A donor and its image at an impenetrable interface

Let r₁ and r₂ be the distances from z = −3 and z = 3 on the axis. An electron is kept to z > 0, with ψ = 0 on the boundary and H = −½∇² − 0.8/r₁ − 1/r₂ (its own image is neglected), in effective atomic units. Enclose E, the lowest level with L_z = 2, in the 3D continuum.

Bounds are rounded outwards (lower ones down, upper ones up), as are the least and greatest ratios before they are added. Gaps come from the printed numbers.

Removing the wall and merging the charges gives E ≥ −9/50. Dropping the image and moving the wall up to the nucleus instead gives E ≤ −1/32.

With ξ, η = (r₁ ± r₂)/6 and ψ = (x + iy)² f(ξ)g(η), 2r₁r₂(H − ε)ψ/ψ = α(ξ) + β(η), where
  αf = (1 − ξ²)f″ − 6ξf′ − (18εξ² + 10.8ξ)f,
  βg = (η² − 1)g″ + 6ηg′ + (18εη² − 1.2η)g.
For positive f and g that vanish at the wall, min α + min β ≥ 0 proves E ≥ ε, and max α + max β ≤ 0 proves E ≤ ε, since (H − ε)ψ/ψ then has one sign (Barta). Write ε = −p²/18. Put t = (ξ − 1)/(ξ + 1) in f and η = 1 − t in g, with derivatives in t from now on. The form f = e^(−pξ)(ξ + 1)^σ u(t), with σ = 5.4/p − 3, keeps α bounded. When a quotient's numerator and denominator are expanded in t^j(1 − t)^(n − j), it is a weighted mean of the ratios of their coefficients.

At p = 1.38:
  529αu = −(529t − 1058t² + 529t³)u″ − (1587 − 3012.08t − 1495t²)u′ − (1774.6524 + 1407t)u,
  u = 5 + 2t,
  α = (−12047.262 − 4560.1448t + 176t²)/[529(5 + 2t)],
  with ratios −12047.262/2645 ≈ −4.555, −28654.6688/6348 ≈ −4.514, −16431.4068/3703 ≈ −4.437.
  βg = −(2t − t²)g″ − (6 − 6t)g′ − (3.1044 − 5.0088t + 1.9044t²)g, and a finite β needs g″(1) = 0,
  g = (1 − t)(7 − 2t + t²) = 7 − 9t + 3t² − t³,
  β = (32.2692 − 6.7296t − 2.4528t² + 8.8176t³ − 1.9044t⁴)/(7 − 2t + t²),
  with ratios 32.2692/7 ≈ 4.610, 122.3472/26 ≈ 4.706, 170.9736/37 ≈ 4.621, 112.8/24 ≈ 4.700, 30/6 ≈ 5.000.
Since −4.56 + 4.60 > 0, E ≥ −0.10580.

At p = 1.36:
  289αu = −(289t − 578t² + 289t³)u″ − (867 − 1589.16t − 850t²)u′ − (1069.9256 + 833.25t)u,
  u = 7 + 3t,
  α = (−10090.4792 − 4275.0468t + 50.25t²)/[289(7 + 3t)],
  with ratios −10090.4792/2023 ≈ −4.988, −24456.0052/4913 ≈ −4.978, −14315.276/2890 ≈ −4.953.
  βg = −(2t − t²)g″ − (6 − 6t)g′ − (3.0496 − 4.8992t + 1.8496t²)g,
  g = (1 − t)(13 − 4t + 2t²) = 13 − 17t + 6t² − 2t³,
  β = (62.3552 − 20.112t − 1.7408t² + 17.1968t³ − 3.6992t⁴)/(13 − 4t + 2t²),
  with ratios 62.3552/13 ≈ 4.797, 229.3088/48 ≈ 4.777, 312.0544/68 ≈ 4.589, 202.8/44 ≈ 4.609, 54/11 ≈ 4.909.
Since −4.95 + 4.91 < 0, E ≤ −0.10275.

Polynomials fitted to flatten α and β do better, and are checked exactly. Numerical solutions guide the fits and each ε. The ranges are taken at ε ≈ E, and gaps are relative to the free level's binding 1/18 for charge 1.
degree | range of α | range of β | lower | upper | relative gap | seconds
2 | 1.5e-4 | 3.1 | −0.120 | −0.095 | 0.45 | 0.1
3 | 2.1e-7 | 0.23 | −0.1049 | −0.1032 | 0.031 | 0.1
4 | 3.6e-9 | 0.11 | −0.10492 | −0.10413 | 0.014 | 0.2
6 | 8.3e-12 | 0.0052 | −0.104568 | −0.104531 | 6.7e-4 | 0.2
8 | 6.4e-14 | 2.5e-4 | −0.1045506 | −0.1045488 | 3.2e-5 | 0.2
11 | 9.1e-15 | 2.3e-6 | −0.104549728 | −0.104549711 | 3.1e-7 | 0.1
α and β approach the separation constants −4.696 and 4.696 (uncertified).

Varying the nucleus's z:
nucleus's z | lower | upper
2.1 | −0.104187 | −0.104186
2.7 | −0.104522 | −0.104521
3 | −0.104550 | −0.104549
4.2 | −0.103741 | −0.103740